Ising network of six spins with a mode that reaches two spins

With Pauli matrices X, Y, Z, and no cut-off on the quanta, whose energy is the unit,
H = h + a†a + gV(a + a†), g = 0.6,
h = 0.25(Z₁ + Z₂ + Z₃ + Z₄ + Z₅ + Z₆) + 0.25(Z₁Z₂ + Z₂Z₃ + Z₂Z₆ + Z₃Z₄ + Z₄Z₅ + Z₅Z₆),
V = X₂ + X₅.
Enclose the lowest energy E.

Bounds, which may include a small safety margin, are rounded outwards (lower ones down, upper ones up). Gaps come from the printed numbers.

h has the lowest level −1.500. With |A|² = A†A, dropping |a + gV|² leaves h − 0.36V² ≥ −2.510, where
V² = 2 + 2X₂X₅.
The bound ignores the commutators
C = [h, V] = 0.5i(Y₂ + Y₅) + 0.5i(Z₁Y₂ + Y₂Z₃ + Y₂Z₆ + Z₄Y₅ + Y₅Z₆),
D = [V, C] = −Z₂ − Z₅ − Z₁Z₂ − Z₂Z₃ − Z₂Z₆ − Z₄Z₅ − Z₅Z₆,
C†C = 1.75 + 0.5(Z₁ + Z₃ + Z₄) + Z₆ + 0.5(Z₁Z₃ + Z₁Z₆ + Z₃Z₆ + Z₄Z₆) + Y₂Y₅ + 0.5(Z₁Y₂Y₅ + Y₂Z₃Y₅ + Y₂Z₄Y₅) + Y₂Y₅Z₆ + 0.5(Z₁Y₂Z₄Y₅ + Z₁Y₂Y₅Z₆ + Y₂Z₃Z₄Y₅ + Y₂Z₃Y₅Z₆ + Y₂Z₄Y₅Z₆).

Eigenstates have ⟨[H, Va]⟩ = ⟨(C − V)a − gV²⟩ = 0. Adding cg times this and its adjoint turns the square into |a + g(1 − c)V − gcC|², and leaves h − g²[(1 + c²)V² − c(1 − c)D + c²C†C]. Its lowest level, a lower bound on E for any c, is at least −2.477 at c = 0.05, −2.457 at 0.1, −2.448 at 0.15, −2.451 at 0.2 and −2.466 at 0.25 (near the best of eleven values tried, 30 ms in all). For c = 0.15 the operator is
h − 0.3681V² + 0.0459D − 0.0081C†C = −0.750375 + 0.24595(Z₁ + Z₃ + Z₄) + 0.2041(Z₂ + Z₅) + 0.2419Z₆ + 0.2041(Z₁Z₂ + Z₂Z₃ + Z₂Z₆ + Z₄Z₅ + Z₅Z₆) − 0.00405(Z₁Z₃ + Z₁Z₆ + Z₃Z₆ + Z₄Z₆) − 0.7362X₂X₅ − 0.0081Y₂Y₅ + 0.25Z₃Z₄ − 0.00405(Z₁Y₂Y₅ + Y₂Z₃Y₅ + Y₂Z₄Y₅) − 0.0081Y₂Y₅Z₆ − 0.00405(Z₁Y₂Z₄Y₅ + Z₁Y₂Y₅Z₆ + Y₂Z₃Z₄Y₅ + Y₂Z₃Y₅Z₆ + Y₂Z₄Y₅Z₆).

The adiabatic bound works with the coordinate q = (a + a†)/2 instead. The zero-point energy of an oscillator of frequency κ gives a†a ≥ (1 − κ²)q² − (1 − κ)/2, and what is left can be minimized at each q. The lowest level of h + 1.2qV is concave in q, so it lies above its chords, and its slope is at most 2.4 in size. At q = 0, ±0.2, …, ±1.4 it is at least −1.501, −1.652, −1.985, −2.389, −2.825, −3.276, −3.736, −4.202. With κ = 0.2 the worst piece is −0.94 − 2.33q + 0.96q² − 0.4, at q ≈ 1.214, so E ≥ −2.754. A finer grid gives −2.754 at κ = 0.2, and a coherent state at q = 1.15 gives E ≤ −2.297.

Ritz gives −1.910 with 1 quantum, −2.137 with 2, −2.308 with 4 and −2.336859 with 8. From below, E ≥ x if every 64×64 pivot Fₙ = h + n − x − (n + 1)g²VFₙ₊₁⁻¹V is positive, where a completed square shows Fₙ ≥ n/2 for large n. With that and Ritz at 20 quanta, E is in [−2.3369352, −2.3369351] (0.1 s). Relative to the shift from h's level (≈ 0.837) the gaps are 21% (square), 13% (commutator) and 50% (adiabatic).

uncertified means | h | V² | D | C†C
lowest level at c = 0 | −1.29 | 3.39 | 2.16 | 0.56
at c = 0.15 | −1.23 | 3.53 | 1.93 | 0.48
Ritz state, with ⟨a†a⟩ ≈ 1.2 | −1.04 | 3.69 | 1.16 | 1.20

As g varies, with the lower bounds on the left:
g | square | commutator (c) | adiabatic (κ) | E | coherent state
0.15 | −1.547 | −1.539 (0.25) | −1.569 (0.88) | [−1.528, −1.527] | −1.499
0.3 | −1.702 | −1.672 (0.25) | −1.779 (0.55) | [−1.626, −1.625] | −1.501
0.45 | −2.008 | −1.954 (0.2) | −2.163 (0.3) | [−1.860, −1.859] | −1.748
0.6 | −2.510 | −2.448 (0.15) | −2.754 (0.2) | [−2.337, −2.336] | −2.297
0.9 | −4.156 | −4.109 (0.1) | −4.521 (0.1) | [−4.043, −4.042] | −4.037
1.2 | −6.607 | −6.577 (0.05) | −7.027 (0.05) | [−6.539, −6.538] | −6.537